Zero-energy scattering off a soft barrier

(a) In three dimensions H = −∇² + V (ħ²/2m = 1), with V = 40/r + 40 for r < 1 and V = 0 beyond. The regular zero-energy solution with ℓ = 1 has the radial part r(1 − a/r³) outside. Enclose a.
(b) The regular zero-energy solution with ℓ = 2 has the radial part r²(1 − a/r⁵) outside. The rest is as in (a).

Bounds are rounded outwards (lower ones down, upper ones up). Gaps and percentages come from the rounded numbers as printed.

(a) Write that part as rf. Then f + Kf = 1, where K takes each rⁿ in Vf to ((n + 5)/3 − rⁿ⁺²)/((n + 2)(n + 5)). K is positive for the product (f, g) = (1/3)∫Vfg r⁴dr, and a = (1, (1 + K)⁻¹1). The Born terms are mₖ = (1, Kᵏ1).

m₀ = (1, 1) = 10/3 + 8/3 = 6. As K ≥ 0, a ≤ 6.

K1 = 20 − 10r − 4r², so m₁ = (1, K1) = 200/3 + 80/3 − 280/9 − 160/21 = 3440/63. Schwinger's a ≥ 2(1, g) − (g, (1 + K)g) with constant g gives a ≥ m₀²/(m₀ + m₁) = 6²/(3818/63) = 1134/1909 > 0.594.

m₂ = (K1, K1) = 4000/3 − 9200/9 + 800/21 + 160 + 640/27 = 100720/189. The same step on m₀ − a = (1, K(1 + K)⁻¹1) gives a ≤ m₀ − m₁²/(m₁ + m₂) = 6 − (3440/63)²/(111040/189) = 6742/7287 < 0.926.

So 0.594 ≤ a ≤ 0.926, a gap of 47% of a itself. Numerically (uncertified) a ≈ 0.7059. On the same scale the lower bound misses it by 16%, and the upper bounds 6.000 and 0.926 by 750% and 31%. The partial sums of the Born series Σ(−1)ᵏmₖ are 6.00, −48.6 and 484, and it diverges, since its terms have begun to grow.

(b) Write that part as r²f. Then f + Kf = 1, where K takes each rⁿ in Vf to ((n + 7)/5 − rⁿ⁺²)/((n + 2)(n + 7)). K is positive for the product (f, g) = (1/5)∫Vfg r⁶dr, and a = (1, (1 + K)⁻¹1).

m₀ = (1, 1) = 4/3 + 8/7 = 52/21. As K ≥ 0, a ≤ 52/21 < 2.477.

K1 = 12 − 20r/3 − 20r²/7, so m₁ = (1, K1) = 16 + 128/21 − 200/21 − 160/63 = 632/63. Schwinger's a ≥ 2(1, g) − (g, (1 + K)g) with constant g gives a ≥ m₀²/(m₀ + m₁) = (52/21)²/(788/63) = 676/1379 > 0.490.

m₂ = (K1, K1) = 192 − 128/7 − 11600/63 + 7040/567 + 5440/147 + 3200/539 = 40048/891. The same step on m₀ − a = (1, K(1 + K)⁻¹1) gives a ≤ m₀ − m₁²/(m₁ + m₂) = 52/21 − (632/63)²/(342904/6237) < 0.646.

So 0.490 ≤ a ≤ 0.646, a gap of 28% of a itself. Numerically (uncertified) a ≈ 0.5629. On the same scale the lower bound misses it by 13%, and the upper bounds 2.477 and 0.646 by 340% and 15%. The partial sums of the Born series Σ(−1)ᵏmₖ are 2.48, −7.56 and 37.4, and it diverges, since its terms have begun to grow.